Bosons with three-body repulsion on the face-centred cubic lattice at filling 1

Each site of the infinite face-centred cubic lattice holds any number of bosons, n = b†b. A site has 12 neighbours.
H = −Σ_⟨ij⟩ K_ij + Σ u_i, with K_ij = b_i†b_j + h.c. and u = −2n(n − 1) + 4n(n − 1)(n − 2).
Bound e, the lowest energy per site at mean density ⟨n⟩ = 1.

Bounds are rounded outwards (lower ones down, upper ones up), and the tail's coefficients down. Gaps come from the printed numbers.

Anderson's bound writes H as a sum of overlapping cluster Hamiltonians h, each at least its lowest level. A chemical potential handles the density: replacing u by v = u + 11n shifts e by 11. Each h conserves N = Σ n, so small N can be diagonalized (levels at or near the minimum are rounded down, to certified floors). For the tail of large N, h is bounded by a sum of one-site floors, since ±K_ij ≤ n_i + n_j.
A bond has h = −K₁₂ + (1/12)(v₁ + v₂). On |1, 1⟩, |2, 0⟩ (symmetrized) it is [11/6, −2; −2, 3/2]. For N = 0…4 the lowest levels are 0, −0.083, −0.3403, −0.32, 0.104. For whole n the floor is (1/3)n³ − (7/6)n² + 0.75n ≥ n − 2.5 on each end, so h ≥ N − 5, which is at least 0 from N = 5 on. So e ≥ −11 + 6 × (−0.3403) ≥ −13.042.

For the star of bonds around a site, let h be 0.52u + 5.28n at the centre, plus the mean of 0.48u + 5.27n − 6K over its 12 neighbours. For N = 0…16 the lowest levels are 0, −0.117, −0.269, −0.437, −0.61, −0.777, −0.933, −1.073, −1.195, −1.297, −1.376, −1.433, −1.466, −1.474, −1.456, −1.41, −1.336, and none is below −1.233 from there to N = 35. For whole n the floor is 2.08n³ − 7.28n² + 4.48n ≥ 0.6n − 4.72 on the centre and 0.16n³ − 0.56n² + 0.33916n ≥ 0.6n − 1.50252 on each of 12 tips, so h ≥ 0.6N − 22.751, which is at least −1.151 from N = 36 on. The stars add up to H with u replaced by u + 10.55n, so e ≥ −10.55 − 1.474 ≥ −12.024.

Trial states bound e from above. The best Gutzwiller product of one-site states that was found has probabilities P(0), P(1), … ≈ 0.320, 0.401, 0.240, 0.038, 0.001, <0.001, … with |⟨b⟩| = 0.98. From its unrounded amplitudes, on-site energy −0.406 and hopping −11.442 give e ≤ −11.848. Products of clusters of 2 sites, holding 1/12 of the bonds, give −11.850. Those of 3 sites, holding 1/6 of the bonds, give −11.853. Those of 4 sites, holding 1/4 of the bonds, give −11.856.

In the table, a cluster's bonds first have equal weights within a class, each with its share of its ends. Then each u, n and bond gets its own weight. The chemical potential is optimized for every entry. Sectors up to the listed N are certified one by one, on symmetric states, which hold the lowest level by Perron–Frobenius. A 4-clique is four mutually bonded sites, and also counts as two triangles on one bond. Gaps from the reweighted bounds to −11.856 are relative to T = 11.4, the size of the hopping energy in the cluster product.
clusters | sites | N ≤ | states in the largest sector | e ≥ (equal) | e ≥ (reweighted) | gap | seconds
bonds | 2 | 24 | 13 | −13.042 | −13.042 | 10% | 0.07
triangles | 3 | 8 | 10 | −12.592 | −12.592 | 6.5% | 0.04
4-cliques | 4 | 10 | 23 | −12.410 | −12.410 | 4.9% | 0.05
two triangles on one bond | 4, 4, 4 | 10 | 91 | −12.413 | −12.411 | 4.9% | 1
stars | 13 | 38 | 106478 | −12.025 | −12.024 | 1.5% | 470

For the stars, leaving the weights of n or of u unoptimized gives −12.024 or −12.025. With all weights free, also making equivalent sites agree on every P(n) up to n = 4 adds nothing visible. At the reweighted optimum (−12.024) the 13-site cluster has N = 13, and P(n) ≈ 0.314, 0.408, 0.242, 0.035, 0.001, <0.001, … on a site of degree 12, against 0.319, 0.402, 0.240, 0.038, 0.001, <0.001, … in the cluster product. Thus −12.024 ≤ e ≤ −11.856.

With the hopping scaled by s, using reweighted 4-cliques:
s | e ≥ | Gutzwiller e ≤ | its largest |⟨b⟩|
1/4 | −3.776 | −3.570 | 0.92
1/2 | −6.580 | −6.222 | 0.96
3/4 | −9.477 | −9.006 | 0.97
5/4 | −15.361 | −14.723 | 0.98
3/2 | −18.324 | −17.619 | 0.98
2 | −24.269 | −23.455 | 0.99
As e is concave in s, the true hopping energy at s = 1 is at least (−24.269 + 11.856)/1 = −12.413 and at most (−11.856 + 3.776)/0.75 < −10.773.